A Delsarte–Yudin test of an eigenspace embedding of the bilinear-forms graph of 2×3 matrices over GF(2) as a ground state of 1/r⁶ on S⁴¹

N = 64 classical particles lie on the unit sphere in ℝ⁴², and r is the chord between two. The energy E sums 1/r⁶ over all 2016 pairs, and E₀ is its minimum. The candidate is the vertices of the bilinear-forms graph of 2×3 matrices over GF(2), which is distance-regular with intersection array {21, 12; 1, 6}, projected on the eigenspace −3 of its adjacency matrix and normalized.

Bounds are rounded outwards (lower ones down, upper ones up). Unlike other decimals, differences from a bound (also as percentages) use its printed value.

A vertex has 21, 42 others at graph distances 1, 2. The eigenvalue equation for the inner products t_i at distance i reads 21t₁ = −3, 1 + 8t₁ + 12t₂ = −3t₁, so they are −1/7, 1/21. Their squares sum to 32/21 over all vertices, which confirms the dimension 64/(32/21) = 42.

With t = x·y = 1 − r²/2, a pair has f(t) = 1/(2 − 2t)³. The zonal polynomials of S⁴¹ are P₁ = t, P₂ = (42t² − 1)/41, P₃ = (44t³ − 3t)/41, … Decimals are calculated from unrounded values, and then rounded.
t | partners n | f | P₂ | P₃
−1/7 | 21 | 343/4096 | −1/287 | 103/14063
1/21 | 42 | 9261/64000 | −19/861 | −1279/379701
So E/N = ½ Σ n f = 4012071/1024000. The candidate's structure factors S_k = 1 + Σ n P_k are S₁ = 0, S₂ = 0, S₃ = 18304/18081, so it's a 2-design. Any configuration's S_k are sums of squares, and for h = Σ c_k P_k,
2E/N = 64c₀ − h(1) + Σ n (f − h) + Σ_(k≥1) c_k S_k.
A bound needs h ≤ f and c₁, c₂, … ≥ 0.

Interpolating f at its own −1/7, −1/7, 1/21, 1/21 gives Newton coefficients 343/4096, 7203/32768, 0.526245, 0.979092, and h = 0.143011 + 0.44359 P₁ + 0.741282 P₂ + 0.912336 P₃. It proves E₀/N ≥ 3.4562, and misses the candidate by (c₃S₃)/2 ≈ 0.462.

In an ideal 2-design, the 63 partners would have Σt = −1, Σt² = 11/21. Radau quadrature puts them at −1 and the root of 651t + 5, that is at −1, −0.0077, with weights 0.52, 62.48. Let h touch f nearby. The divided differences of f at −1, 0, 0 are
order 0: 1/64, 1/8, 1/8
order 1: 7/64, 3/8
order 2: 17/64
Newton's products expand as
t + 1 = 1 + P₁
(t + 1)t = 1/42 + P₁ + (41/42) P₂
So h = 353/2688 + (3/8) P₁ + (697/2688) P₂. The slack f − h = (1/64)(t + 1)t²(31 − 44t + 17t²)/(1 − t)³ is nonnegative on [−1, 1). Hence E₀/N ≥ (64c₀ − h(1))/2 = (64 × 353/2688 − 49/64)/2, and
3.8195 ≤ E₀/N ≤ 3.9181.

These bounds differ by 0.0986, which is 14% of the 0.704 saved over random positions. Of the slack, 73.5% comes from t = −1/7 and 26.5% from t = 1/21. The candidate is not a ground state: numerical descent reaches a verified E/N ≤ 3.8429, which is below the candidate's E/N by 0.0751, or 76% of the gap. So 3.8195 ≤ E₀/N ≤ 3.8429.

Lower degrees give 3.75 (degree 1, contacts at −0.016).